How a Zeeman field on C4 polarizes the rest of 4-pyrone

4-Pyrone, C₅H₄O₂, is the planar ring O–CH–CH–C(O)–CH–CH, numbered 1 to 6 in that order, with O7 on C4. The ring atoms lie on a circle in the yz plane, with z pointing from its centre to O1 and numbers increasing from +z towards +y, and outside bonds are radial. Its bonds, and their symmetric copies, are O1–C2 = 1.34, C2–C3 = 1.36, C3–C4 = 1.47, C4–O7 = 1.23 and C–H = 1.09 Å. Ĥ is the Coulomb Hamiltonian of 8 π electrons (42 more are frozen) in 7 orbitals: π₁² π₂² π₃² π₄² of Hartree–Fock (RHF) in cc-pVDZ, and the 3 virtual π combinations closest to the STO-3G space. Its rounded integrals define a finite-basis problem, not the continuum one. Energies are in Eh, with totals counted from E(RHF) = −341.382 Eh. The Fock levels are π₁ −0.670 (66% on O1), π₂ −0.529 (44% on O7), π₃ −0.401 (26% each on C2 and C6), π₄ −0.352 (27% on O7), π₅ 0.179 (28% on C4), π₆ 0.224 (26% each on C3 and C5) and π₇ 0.413 (34% on C4). Percentages are uncertified weights of orbitals on atoms and, below, of vectors in excitations i → a of the RHF determinant (only the largest are listed).

ψ is the lowest of 260 ¹A₁ states (in C₂v), with energy E₀. Let O_b be the π spin S_z on atom b, in Löwdin-orthogonalized projections of the valence STO-3G functions. Adding −εO_a to Ĥ, where a is C4, changes ⟨O_b⟩ by εR_b to first order. Bound R_b, first when b is O1. Bounds are rounded outwards. Widths are taken from the printed bounds; other table entries, intermediate steps and diagnostics use unrounded values.

As an exception, the self-response's ratio to the uncoupled one comes from the printed numbers. Its range is rounded outwards.

R_b = 2⟨f|K⁻¹|g⟩, where K = Ĥ − E₀, and f and g are O_aψ and O_bψ, both triplets. An untimed diagonalization, then verified, supplies ψ and the gap in K ⪰ Δ for each symmetry in which f has a part:
symmetry | states | lowest state | Δ | f consists of | ‖f‖ | ‖g‖ | ⟨f, g⟩
³A₁ | 290 | 61% π₄ → π₅ | 0.193 | 48% π₂ → π₇ and 41% π₂ → π₅ | 0.3856 | 0.238 | −0.0003

For any x and y, with residuals r = f − Kx and s = g − Ky, J = ⟨f, y⟩ + ⟨x, s⟩ is off by ⟨r|K⁻¹|s⟩. As ‖2K⁻¹ − 1/Δ‖ ≤ 1/Δ, R_b lies in 2J + (⟨r, s⟩ ± ‖r‖‖s‖)/Δ (Barnsley–Robinson). With x = y = 0 this is (−0.0003482 ± 0.3856×0.2380)/0.193 ≈ [−0.48, 0.48]. Taking x = f/ω, with f's mean excitation energy ω = 0.370, and y likewise, gives −0.0044 + (0.001211 ± 0.1548×0.07226)/0.193 ≈ [−0.06, 0.06]. Later rows make J stationary in larger spaces: the span of O_cψ over all atoms c, or excitations of the determinant. Widths are relative to the uncertified R_b = 0.0176.
x and y | dimension | ms | 2J | centre shift | ± | R_b | relative width | R_a
x = y = 0 | 0 | 1 | 0 | −0.002 | 0.476 | [−0.48, 0.48] | 5450% | [0.00, 1.55]
x ∝ f, y ∝ g | 1 | 1 | −0.004 | 0.006 | 0.058 | [−0.06, 0.06] | 682% | [0.80, 1.06]
span of all O_cψ | 4 | 2 | 0.0215 | −0.0063 | 0.0276 | [−0.013, 0.043] | 318% | [0.892, 0.972]
singles | 7 | 2 | 0.009 | 0.016 | 0.263 | [−0.24, 0.29] | 3010% | [0.70, 1.68]
up to doubles | 47 | 2 | 0.007 | 0.023 | 0.236 | [−0.21, 0.27] | 2730% | [0.73, 1.67]
up to triples | 155 | 3 | 0.0172 | 0.0019 | 0.0171 | [0.002, 0.037] | 199% | [0.907, 0.976]
up to quadruples | 251 | 4 | 0.0172 | 0.0019 | 0.0105 | [0.008, 0.030] | 125% | [0.910, 0.959]
up to quintuples | 287 | 4 | 0.0175878 | −0.0000016 | 0.0000236 | [0.017562, 0.017610] | 0.27% | [0.915132, 0.915156]

2J is no bound off the diagonal: it is too high in the row 'span of all O_cψ' and too low in 'x ∝ f, y ∝ g'. The 4 vectors made from the correlated ψ give an interval 8.6 times narrower than the 47 excitations of the determinant.

For all atoms, beside the uncertified sum over uncoupled RHF orbitals:
b | bonds from C4 | ⟨f, g⟩ | uncoupled | x ∝ f, y ∝ g | span of all O_cψ | up to quintuples | first of all the trial spaces to fix the sign
C4 | 0 | 0.1487 | 0.287 | [0.80, 1.06] | [0.892, 0.972] | [0.915132, 0.915156] | x ∝ f, y ∝ g
C3, C5 | 1 | −0.0173 | −0.025 | [−0.21, 0.01] | [−0.119, −0.069] | [−0.091446, −0.091433] | span of all O_cψ
O7 | 1 | −0.1207 | −0.212 | [−1.01, −0.81] | [−0.954, −0.877] | [−0.903934, −0.903909] | x ∝ f, y ∝ g
C2, C6 | 2 | 0.0035 | −0.007 | [−0.05, 0.19] | [0.053, 0.104] | [0.077017, 0.077054] | span of all O_cψ
O1 | 3 | −0.0003 | −0.009 | [−0.06, 0.06] | [−0.013, 0.043] | [0.017562, 0.017610] | up to triples

Alternation of the sign with the number of bonds provably fails at O1. The uncoupled estimate has the wrong sign at C2 and O1. By the best bounds on R_a, the self-response is 3.18 to 3.19 times the uncoupled one.